Linear H₄³⁺ along a magnetic field of 1.2e9 T

Nuclei of charges 1, 1, 1 and 1 are fixed on the z axis at −0.75, −0.25, 0.25 and 0.75, at distances r₁, r₂, r₃ and r₄ from the electron. In atomic units the nonrelativistic electron has H = ½(p + A)² − 2500 − 1/r₁ − 1/r₂ − 1/r₃ − 1/r₄, with A = 2500(−y, x, 0), so B = 5000, and the lowest Landau level is at 0. In the 3D continuum, enclose E, the lowest level with L_z = −2.

Bounds, including those on constants and percentages, are rounded outwards (lower ones down, upper ones up), as are the least and greatest depths. Gaps and percentages come from the printed numbers.

A share 0.015 of p²/2 holds the united charge's level n = 3 at −(8/9)/0.015, and lowers the Landau level by 7500(1 − √0.985) ≈ 56.5, so E ≥ −116.

The Landau level n costs 5000n. Let Vₙ(z) be the attraction's element between levels 0 and n. A unit charge at the origin has V₀ = 50·[(3 − 4ζ² + 4ζ⁴)g + 6ζ − 4ζ³]/8, with ζ = 50·|z| and g = √π exp(ζ²) erfc ζ. That peaks at (3/8)√(2500π) ≤ 33.3, where (Vₙ/V₀)² = 1/12, 3/128 and 5/512 for n = 1, 2, 3, and falls as 1/|z| − 0.0006/|z|³. On n ≥ 1, a computed matrix norm gives 1/r ≤ 0.53n√B, so the attraction uses at most 4·0.53/√5000 ≤ 0.03 of those levels' cost. Completing the square on them puts E between the lowest levels of the 1D wells V₀ (of all the nuclei) and
  W = V₀ + Y/0.97,  Y = Σ Vₙχₙ over all n ≥ 1.
Freezing z gives χₙ = Vₙ/(5000n), and Schur's test allows the smoothed χₙ = (5000n + ½p_z²)⁻¹Vₙ. The table's Y is summed from unrounded Vₙ.
z | axial attraction | V₀ | V₁ | V₂ | frozen Y | smoothed Y
0 | 10.7 | 10.6 | 0.0443 | 5.6e-4 | 3.9e-7 | 4.0e-7
0.25 | ∞ | 38.2 | 9.60 | 5.1 | 0.022 | 0.018
0.5 | 10.1 | 10.1 | 0.0437 | 5.6e-4 | 3.8e-7 | 3.9e-7
0.75 | ∞ | 36.9 | 9.60 | 5.1 | 0.022 | 0.018
0.7575 | 137 | 35.5 | 8.49 | 4.2 | 0.017 | 0.015
0.765 | 70.3 | 32.5 | 6.46 | 2.7 | 0.0093 | 0.0090
0.78 | 36.8 | 26.1 | 3.31 | 0.96 | 0.0023 | 0.0026
0.81 | 20.0 | 17.9 | 0.964 | 0.14 | 1.9e-4 | 2.2e-4
0.9 | 9.68 | 9.51 | 0.0943 | 0.0031 | 1.8e-6 | 1.9e-6
1.35 | 3.68 | 3.67 | 0.00197 | 3.9e-6 | 7.8e-10 | 7.8e-10

The nodes of u″ = −q²u, q² = 2(depth + ε), count the levels below ε. Take ε = −21.5 with the frozen W's greatest depth in each step, and ε = −12.8 with V₀'s least. Start from u′(0) = 0, by symmetry, and carry q and u′/u unrounded.
z | greatest | q | final u′/u | least | q | final u′/u
0 to 0.14 | 14.1 | 3.85i | 1.89 | 10.5 | 2.14i | 0.625
0.14 to 0.2 | 21.8 | 0.775 | 1.67 | 13.9 | 1.48 | 0.475
0.2 to 0.23 | 31.8 | 4.54 | 0.995 | 21.7 | 4.22 | −0.0609
0.23 to 0.26 | 38.3 | 5.80 | −0.0225 | 31.7 | 6.15 | −1.21
0.26 to 0.29 | 36 | 5.39 | −0.901 | 24.2 | 4.77 | −1.97
0.29 to 0.34 | 24.3 | 2.37 | −1.24 | 15.4 | 2.28 | −2.48
0.34 to 0.5 | 15.5 | 3.46i | 0.618 | 10 | 2.37i | −2.61
0.5 to 0.7 | 20.7 | 1.26i | 0.831 | 10 | 2.37i | −3.05
0.7 to 0.74 | 34.8 | 5.16 | −0.240 | 20.5 | 3.92 | −4.18
0.74 to 0.81 | 37 | 5.57 | −2.57 | 17.8 | 3.16 | −6.97
Beyond 0.81 the depths 18 and 0 add a node if u′/u < −2.65 and −5.06. With 0 and 1 nodes in z > 0, −21.5 ≤ E ≤ −12.8.

With fine steps, and χ₁ to χ_N smoothed and used in the trial f(z)(|0⟩ + Σχₙ|n⟩):
N | lower | upper | gap/binding | seconds
0 | −16.0090 | −16.0062 | 0.017% | 1
1 | −16.0089 | −16.0076 | 0.0081% | 1
3 | −16.00879 | −16.00784 | 0.0059% | 1
10 | −16.00879 | −16.00787 | 0.0057% | 1
Relative gaps use the electron's binding energy at the best upper bound, 16.00787, or about 436 eV. The adiabatic approximation, which keeps V₀ alone, has its level between −16.00706 and −16.00622. So the fine steps account for a gap of at most 0.0053%, and that approximation misses between 0.0050% and 0.017% of the binding. The binding energy is overstated 7.2 times by the shared kinetic energy.

The adiabatic state has ⟨V₀⟩ ≈ 17.4 and √⟨z²⟩ ≈ 0.411 (uncertified), and rms distance from the axis √(6/5000) ≈ 0.0346.

At spacing R the nuclei repel with (13/3)/R:
R | E from | to | total from | to
0.125 | −34.3426 | −34.3408 | 0.3240 | 0.3259
0.25 | −24.2094 | −24.2080 | −6.8761 | −6.8746
0.375 | −19.0589 | −19.0578 | −7.5034 | −7.5022
0.5 | −16.0088 | −16.0078 | −7.3422 | −7.3411
0.75 | −12.6767 | −12.6758 | −6.8990 | −6.8980
1 | −11.0237 | −11.0229 | −6.6904 | −6.6895
2 | −9.1149 | −9.1141 | −6.9483 | −6.9474
So among equal spacings the total has a local minimum between R = 0.25 and 0.5. A lone H with L_z = −2 has its lowest level between −7.8367 and −7.8360, below every total here.